Free energy of a sixteen-vertex model on the square lattice

Each edge of the infinite square lattice is empty (0) or carries a bond (1). A vertex has Boltzmann weight 2 with one bond; 1 with three bonds; 3 with four bonds; and is otherwise forbidden. Bound κ = lim Z^(1/N), where Z sums these weights on a rectangle of N vertices, with the outgoing edges free. The free energy per vertex is −kT ln κ.

Bounds are rounded outwards (lower ones down, upper ones up), and the gaps between them come from the printed numbers.

Let λₙ and μₙ be the growth factors of Z per row on an open strip and on a cylinder, with rows of n vertices. Building Z column by column instead uses a matrix S that is symmetric, because the weights are mirror symmetric. Rayleigh's principle for S, with half of a strip as trial vector, gives κ^(n−m) ≥ λₙ/λₘ for even m < n, and tr Sⁿ gives κⁿ ≤ μₙ for even n (Calkin–Wilf).

Each growth factor is the top eigenvalue of a transfer matrix T, in which a row stands for the n edges that lead to the next. Rows equivalent under spatial symmetry form one class. Entry (i, j) sums the weights of all rows of class j that can follow one of class i. Rows that are forbidden, or that nothing can follow, are left out.

With no vertices a row is one free edge, so λ₀ = 2.
Strip of 1, on 0, 1: T = [4 3; 3 5], so λ₁ = (9 + √37)/2 ≈ 7.5414.
Strip of 2, on 00, 01, 11: T = [8 12 5; 6 15 6; 5 12 17] has the characteristic factor x³ − 40x² + 342x − 585, so λ₂ ≈ 28.848.
Cylinder of 2, joined both ways round, on 00, 01, 11: T = [8 0 5; 0 9 3; 5 6 11] has the characteristic factor x² − 25x + 141, so μ₂ = (25 + √61)/2 ≈ 16.405.
Strip of 3, on 000, 001, 010, 011, 101, 111: T = [16 24 12 20 8 9; 12 28 10 21 18 8; 12 20 20 24 9 7; 10 21 12 41 8 21; 8 36 9 16 16 18; 9 16 7 42 18 56] maps (15, 16, 15, 21, 18, 31) to (1647, 1791, 1683, 2322, 2013, 3438), so 1647/15 ≤ λ₃ ≤ 1683/15. Numerically, λ₃ ≈ 111.09.
Cylinder of 3, on 000, 001, 011, 111: T = [0 36 0 9; 12 12 21 3; 0 21 18 12; 9 9 36 36] maps (7, 7, 9, 19) to (423, 414, 537, 1134), so 414/7 ≤ μ₃ ≤ 423/7. Numerically, μ₃ ≈ 59.626.
Strip of 4, on 0000, 0001, 0010, 0011, 0101, 0110, 0111, 1001, 1011, 1111: T = [32 48 48 40 32 20 36 20 24 17; 24 60 36 36 48 18 33 24 54 12; 24 36 60 42 54 24 30 12 39 9; 20 36 42 85 38 14 51 20 72 29; 16 48 54 38 49 16 45 34 30 22; 20 36 48 28 32 68 84 17 18 26; 18 33 30 51 45 42 138 12 51 69; 20 48 24 40 68 17 24 68 48 20; 12 54 39 72 30 9 51 24 78 60; 17 24 18 58 44 26 138 20 120 185] maps (18, 19, 18, 25, 20, 23, 34, 21, 28, 51) to (7635, 8244, 7701, 10656, 8676, 9855, 14523, 9063, 12033, 21921), so 7635/18 ≤ λ₄ ≤ 8244/19. Numerically, λ₄ ≈ 429.15.
Cylinder of 4, on 0000, 0001, 0011, 0101, 0111, 1111: T = [32 0 80 32 0 17; 0 72 24 24 45 3; 20 24 77 20 42 14; 16 48 40 25 30 13; 0 45 42 15 81 39; 17 12 56 26 156 119] maps (9, 8, 11, 9, 15, 32) to (2000, 1827, 2477, 2059, 3420, 7247), so 2000/9 ≤ μ₄ ≤ 2059/9. Numerically, μ₄ ≈ 226.92.

Each eigenvalue lies between a Rayleigh quotient and the largest ratio (Tv)ᵢ/vᵢ of a positive vector (Collatz–Wielandt), and what follows uses those enclosures unrounded, or the exact values. The table skips some odd n, takes the best m, and gives the least gap so far in ln κ over the estimated entropy, Δ ≈ 0.717 per vertex.
n | m | κ ≥ | κ ≤ | gap/Δ | time
1 | 0 | 3.7706 | – | – | <0.01 s
2 | 0 | 3.7978 | 4.0504 | 9.0% | <0.01 s
3 | 2 | 3.8510 | – | 7.0% | <0.01 s
4 | 2 | 3.8570 | 3.8813 | 0.88% | <0.01 s
5 | 4 | 3.8682 | – | 0.47% | <0.01 s
6 | 4 | 3.8693 | 3.8731 | 0.14% | <0.01 s
8 | 6 | 3.87172 | 3.87236 | 0.023% | <0.01 s
10 | 8 | 3.87216 | 3.87228 | 0.0043% | 0.01 s
12 | 10 | 3.872247 | 3.872269 | 0.00079% | 0.05 s
14 | 12 | 3.8722629 | 3.8722667 | 0.00014% | 0.2 s
16 | 14 | 3.87226576 | 3.87226645 | 2.5×10⁻⁵% | 0.8 s

Altogether 1.35383980 ≤ ln κ ≤ 1.35383999. With all weights raised to the powers 1 ∓ 0.001, μ₁₆ gives κ ≤ 3.86980159 and κ ≤ 3.87473428. As ln κ is convex in that power, chords to κ ≥ 3.87226576 bound its slope, the mean log weight per vertex: 0.63656 ≤ ⟨ln w⟩ ≤ 0.63729. So the entropy has 0.71654 ≤ ln κ − ⟨ln w⟩ ≤ 0.71728.